Li²⁺ in a spherical cavity: Temple and Lehmann bounds

In atomic units, H = −½∇² − 3/r acts in the 3D continuum region r < 1.5, with ψ = 0 at r = 1.5. Enclose E, the second level with ℓ = 3. Levels are counted within that sector.

Bounds, including intermediate ones, are rounded outwards (lower ones down, upper ones up). Gaps and percentages come from the printed numbers.

If E < ρ ≤ E₃, the third level, then (H − E)(H − ρ) ≥ 0. That gives Temple's E ≥ ⟨H⟩ − variance/(ρ − ⟨H⟩) whenever ⟨H⟩ < ρ. Removing the wall at r = 1.5 lowers every level, to the Coulomb level n = 3 + 3 = 6, so E₃ ≥ −3²/(2·6²) = −0.1250. A share 0.082 of the kinetic energy holds −3/r above its level n = 4, −(9/32)/0.082. The other 0.918 sees the empty cavity, whose third level exceeds 41.69, so E₃ ≥ 0.918·41.69 − (9/32)/0.082 ≥ 34.84. The tangent 3/r ≤ (27/32)/r² + 8/3 turns the empty cavity's Bessel order 7/2 into 13/4. That function's third positive zero exceeds 13.357, so E₃ ≥ 13.357²/4.5 − 8/3 ≥ 36.97. Rounding down, take ρ = 36.

Put r = 1.5x and write the radial function as r³ f(x). On 0 < x < 1,
  Hf = [−2x f″ − 16f′ − 18f]/(9x).
The measure is x⁸ dx, and f needs f(1) = 0. The first three basis functions are
  f₁ = 1 − x,  Hf₁ = −(2/9)/x + 2
  f₂ = x − x²,  Hf₂ = −(16/9)/x + 2 + 2x
  f₃ = x² − x³,  Hf₃ = −4 + (14/3)x + 2x²
i, j | ⟨fᵢ, fⱼ⟩ | ⟨fᵢ, Hfⱼ⟩ | ⟨Hfᵢ, Hfⱼ⟩
1, 1 | 1/495 | 31/1620 | 193/567
1, 2 | 1/660 | 14/891 | 1993/5670
2, 2 | 1/858 | 11/810 | 3956/10395
1, 3 | 1/858 | 13/990 | 961/2673
2, 3 | 1/1092 | 76/6435 | 1073/2673
3, 3 | 1/1365 | 191/18018 | 2786/6435

The 2×2 secular equation 27ε² − 974ε + 5954 = 0 has roots 7.7991 and 28.276 (rounded up), so E ≤ 28.276. Lehmann's vector, which maximizes the Temple bound, is near
  f = 3f₁ − 2f₂ = 3 − 5x + 2x²,
  Hf = (26/9)/x + 2 − 4x,
with ⟨H⟩ = 8801/1080 ≈ 8.14907 and variance 12.480. Subtracting 12.480/27.851 ≈ 0.44810 gives E ≥ 7.700.
The 3×3 secular equation 324ε³ − 28353ε² + 594412ε − 3062332 = 0 has roots 7.7866, 20.495 and 59.229 (rounded up), so E ≤ 20.495. Lehmann's vector is near
  f = 18f₁ − 43f₂ + 24f₃ = 18 − 61x + 67x² − 24x³,
  Hf = (652/9)/x − 146 + 26x + 48x²,
with ⟨H⟩ = 49705/2403 ≈ 20.6846 and variance 11.731. Subtracting 11.731/15.315 ≈ 0.7660 gives E ≥ 19.918.

More polynomials close the gap, which is given relative to Δ = E₃ − E ≈ 17.1:
functions | Ritz upper | Temple with Ritz's vector | Lehmann lower | gap/Δ | seconds
2 | 29 | −81 | 7 | 1.3 | 0.003
3 | 20.50 | 18.27 | 19.98 | 0.030 | 0.004
4 | 20.44 | 19.73 | 20.20 | 0.014 | 0.004
5 | 20.364 | 20.280 | 20.349 | 8.8e-4 | 0.006
7 | 20.36077 | 20.36008 | 20.36059 | 1.1e-5 | 0.007
9 | 20.36075402 | 20.36075202 | 20.36075348 | 3.2e-8 | 0.01

The lower bound that each floor gives, with three functions (the last is min Hψ/ψ for a polynomial with two nodes):
floor | ρ | Lehmann
free atom | −0.125 | no bound
shared kinetic energy | 34.84 | 19.929
inverse-square tangent | 36.97 | 20.029
local energy | 37.4 | 20.046
At ρ = 36, raising the lower bound from 19.98 to 20.36075348 closes 73% of the 3-function gap.

Local-energy bounds on the same level with ∂ψ/∂r = −σψ at r = 1.5:
σ | lower | upper
0 | 12.942 | 12.943
0.7 | 13.499 | 13.500
7 | 17.001 | 17.002
∞ (ψ = 0) | 20.360 | 20.361